Bounds from the relative motion of a pair: 15 bosons in a 2D trap at coupling 0.4

In the 2D continuum and in oscillator units, 15 bosons have H = Σ (pᵢ² + rᵢ²)/2 + Σ 0.4/rᵢⱼ, with 105 pairs. Bound the lowest energy E.

Final and intermediate bounds are rounded outwards (lower ones down, upper ones up), with their coefficients rounded in the safe direction. Gaps come from the printed bounds.

1. Hall and Post's identity. Σ pᵢ² = ((Σ pᵢ)² + Σ (pᵢ − pⱼ)²)/15, and the same holds for positions. So H is the centre of mass, at 1, plus 2/15 of a sum over pairs of h = −∇² + r²/4 + 3/r.

2. The pair. If φu > 0 and Q = r(h − ε)(φu)/φ ≥ 0, then h ≥ ε at that angular momentum, by Barta's inequality. The polynomial u is the series solution of Q = 0, cut off and rounded down.
ε = 3.07, φ = exp(−0.165r²): Q = −ru″ − (1 − 0.66r²)u′ + (3 − 2.41r + 0.1411r³)u.
Then u = 1 + 3r gives Q ≥ 6.59r − 5.25r² + 0.141r³ + 0.423r⁴ ≥ r(r − 1.926)²(1.7703 + 0.423r), term by term.
ε = 3.293, φ = exp(−0.24r²): Q = −ru″ − (1 − 0.96r²)u′ + (3 − 2.333r + 0.0196r³)u.
Then u = 1 + 3r + 1.66r² gives Q ≥ 0.027r + 0.861r² − 0.6660r³ + 0.0588r⁴ + 0.03253r⁵ ≥ r²(r − 2.1)²(0.195 + 0.03253r), term by term.
The first polynomial gives E ≥ 1 + 14·3.07 = 43.98, and the last E ≥ 1 + 14·3.293 ≥ 47.10.

3. A tangent instead. 1/r is convex in r², so 1/r ≥ 3/(2d) − r²/(2d³) for any d > 0, which leaves a solvable oscillator. The sum of rᵢⱼ² is the particle number times the sum of squared distances from the centre of mass, so only the relative modes soften, to a frequency Ω. Here Ω² = 1 − 6/d³ and the constant is 63/d. Filling shells, the relative modes give at least 14Ω. At and near the optimized d:
d = 2: Ω = √(1 − 6/2³) = 0.5 and E ≥ 1 + 14·0.5 + 63/2 = 39.5
d = 2.5: Ω = √(1 − 6/2.5³) ≥ 0.7848 and E ≥ 1 + 14·0.7848 + 63/2.5 ≥ 37.18

4. A trial state. With all 15 in exp(−r²/2), the relative motion has the oscillator energy 14, half of it kinetic, and Σ⟨1/rᵢⱼ⟩ = 105·√(π/2) ≤ 131.60.

5. The upper bound. Stretching only the relative coordinates by t gives ⟨H⟩ ≤ 1 + 7/t² + 7t² + 52.64/t. At t = 1.64, E ≤ 54.53.

Result: 47.10 ≤ E ≤ 54.53. Relative to the trial energy's rise above the free level, 54.53 − 15 = 39.53, the gaps are 26.7% (first polynomial), 18.8% (last polynomial) and 38.0% (tangent). The pair's numerical solution, which guided each ε, would raise 47.10 to 47.45 (uncertified).

Second case. 15 bosons have H = Σ (pᵢ² + rᵢ²)/2 + Σ 0.7/rᵢⱼ, with 105 pairs.

1. Hall and Post's identity. Σ pᵢ² = ((Σ pᵢ)² + Σ (pᵢ − pⱼ)²)/15, and the same holds for positions. So H is the centre of mass, at 1, plus 2/15 of a sum over pairs of h = −∇² + r²/4 + 21/(4r).

2. The pair.
ε = 4.1, φ = exp(−0.15r²): Q = −ru″ − (1 − 0.6r²)u′ + (5.25 − 3.5r + 0.16r³)u.
Then u = 1 + 5.25r gives Q ≥ 24.06r − 15.23r² + 0.16r³ + 0.84r⁴ ≥ r(r − 2.396)²(4.1852 + 0.84r), term by term.
ε = 4.32, φ = exp(−0.205r²): Q = −ru″ − (1 − 0.82r²)u′ + (5.25 − 3.5r + 0.0819r³)u.
Then u = 1 + 5.25r + 6.01r² gives Q ≥ 0.0225r + 17.48r² − 11.10r³ + 0.4299r⁴ + 0.4922r⁵ ≥ r²(r − 2.47)²(2.861 + 0.4922r), term by term.
ε = 4.430, φ = exp(−0.24r²): Q = −ru″ − (1 − 0.96r²)u′ + (5.25 − 3.47r + 0.0196r³)u.
Then u = 1 + 5.25r + 6.023r² + 2.049r³ gives Q ≥ 0.0005r + 0.00225r² + 1.4412r³ − 1.1061r⁴ + 0.11805r⁵ + 0.040160r⁶ ≥ r³(r − 2.205)²(0.29515 + 0.040160r), term by term.
The first polynomial gives E ≥ 1 + 14·4.1 = 58.4, and the last E ≥ 1 + 14·4.430 = 63.02.

3. A tangent instead. Here Ω² = 1 − 10.5/d³ and the constant is 110.25/d. Filling shells, the relative modes give at least 14Ω. At and near the optimized d:
d = 2.3: Ω = √(1 − 10.5/2.3³) ≥ 0.3701 and E ≥ 1 + 14·0.3701 + 110.25/2.3 ≥ 54.11
d = 2.9: Ω = √(1 − 10.5/2.9³) ≥ 0.7546 and E ≥ 1 + 14·0.7546 + 110.25/2.9 ≥ 49.58

4. A trial state. As in the last case.

5. The upper bound. Stretching only the relative coordinates by t gives ⟨H⟩ ≤ 1 + 7/t² + 7t² + 92.12/t. At t = 1.92, E ≤ 76.69.

Result: 63.02 ≤ E ≤ 76.69. Relative to the trial energy's rise above the free level, 76.69 − 15 = 61.69, the gaps are 29.6% (first polynomial), 22.2% (last polynomial) and 36.6% (tangent). The pair's numerical solution would raise 63.02 to 63.27 (uncertified).

Third case. 15 bosons have H = Σ (pᵢ² + rᵢ²)/2 + Σ 0.9/rᵢⱼ, with 105 pairs.

1. Hall and Post's identity. Σ pᵢ² = ((Σ pᵢ)² + Σ (pᵢ − pⱼ)²)/15, and the same holds for positions. So H is the centre of mass, at 1, plus 2/15 of a sum over pairs of h = −∇² + r²/4 + 27/(4r).

2. The pair.
ε = 4.7, φ = exp(−0.14r²): Q = −ru″ − (1 − 0.56r²)u′ + (6.75 − 4.14r + 0.1716r³)u.
Then u = 1 + 6.75r gives Q ≥ 41.42r − 24.17r² + 0.1716r³ + 1.158r⁴ ≥ r(r − 2.59)²(6.170 + 1.158r), term by term.
ε = 4.89, φ = exp(−0.18r²): Q = −ru″ − (1 − 0.72r²)u′ + (6.75 − 4.17r + 0.1204r³)u.
Then u = 1 + 6.7r + 10r² gives Q ≥ 0.05 + 1.05r + 44.3r² − 27.2r³ + 0.806r⁴ + 1.20r⁵ ≥ r²(r − 2.534)²(6.8876 + 1.20r), term by term.
ε = 5.06, φ = exp(−0.23r²): Q = −ru″ − (1 − 0.92r²)u′ + (6.75 − 4.14r + 0.0384r³)u.
Then u = 1 + 6.75r + 10.35r² + 5.347r³ gives Q ≥ 0.0225r + 0.0045r² + 12.325r³ − 7.1197r⁴ + 0.39744r⁵ + 0.20532r⁶ ≥ r³(r − 2.816)²(1.5538 + 0.20532r), term by term.
The first polynomial gives E ≥ 1 + 14·4.7 = 66.8, and the last E ≥ 1 + 14·5.06 = 71.84.

3. A tangent instead. Here Ω² = 1 − 13.5/d³ and the constant is 141.75/d. Filling shells, the relative modes give at least 14Ω. At and near the optimized d:
d = 2.47: Ω = √(1 − 13.5/2.47³) ≥ 0.3226 and E ≥ 1 + 14·0.3226 + 141.75/2.47 ≥ 62.90
d = 3.1: Ω = √(1 − 13.5/3.1³) ≥ 0.7394 and E ≥ 1 + 14·0.7394 + 141.75/3.1 ≥ 57.07

4. A trial state. As in the last case.

5. The upper bound. Stretching only the relative coordinates by t gives ⟨H⟩ ≤ 1 + 7/t² + 7t² + 118.44/t. At t = 2.08, E ≤ 89.85.

Result: 71.84 ≤ E ≤ 89.85. Relative to the trial energy's rise above the free level, 89.85 − 15 = 74.85, the gaps are 30.8% (first polynomial), 24.1% (last polynomial) and 36.0% (tangent). The pair's numerical solution would raise 71.84 to 72.49 (uncertified).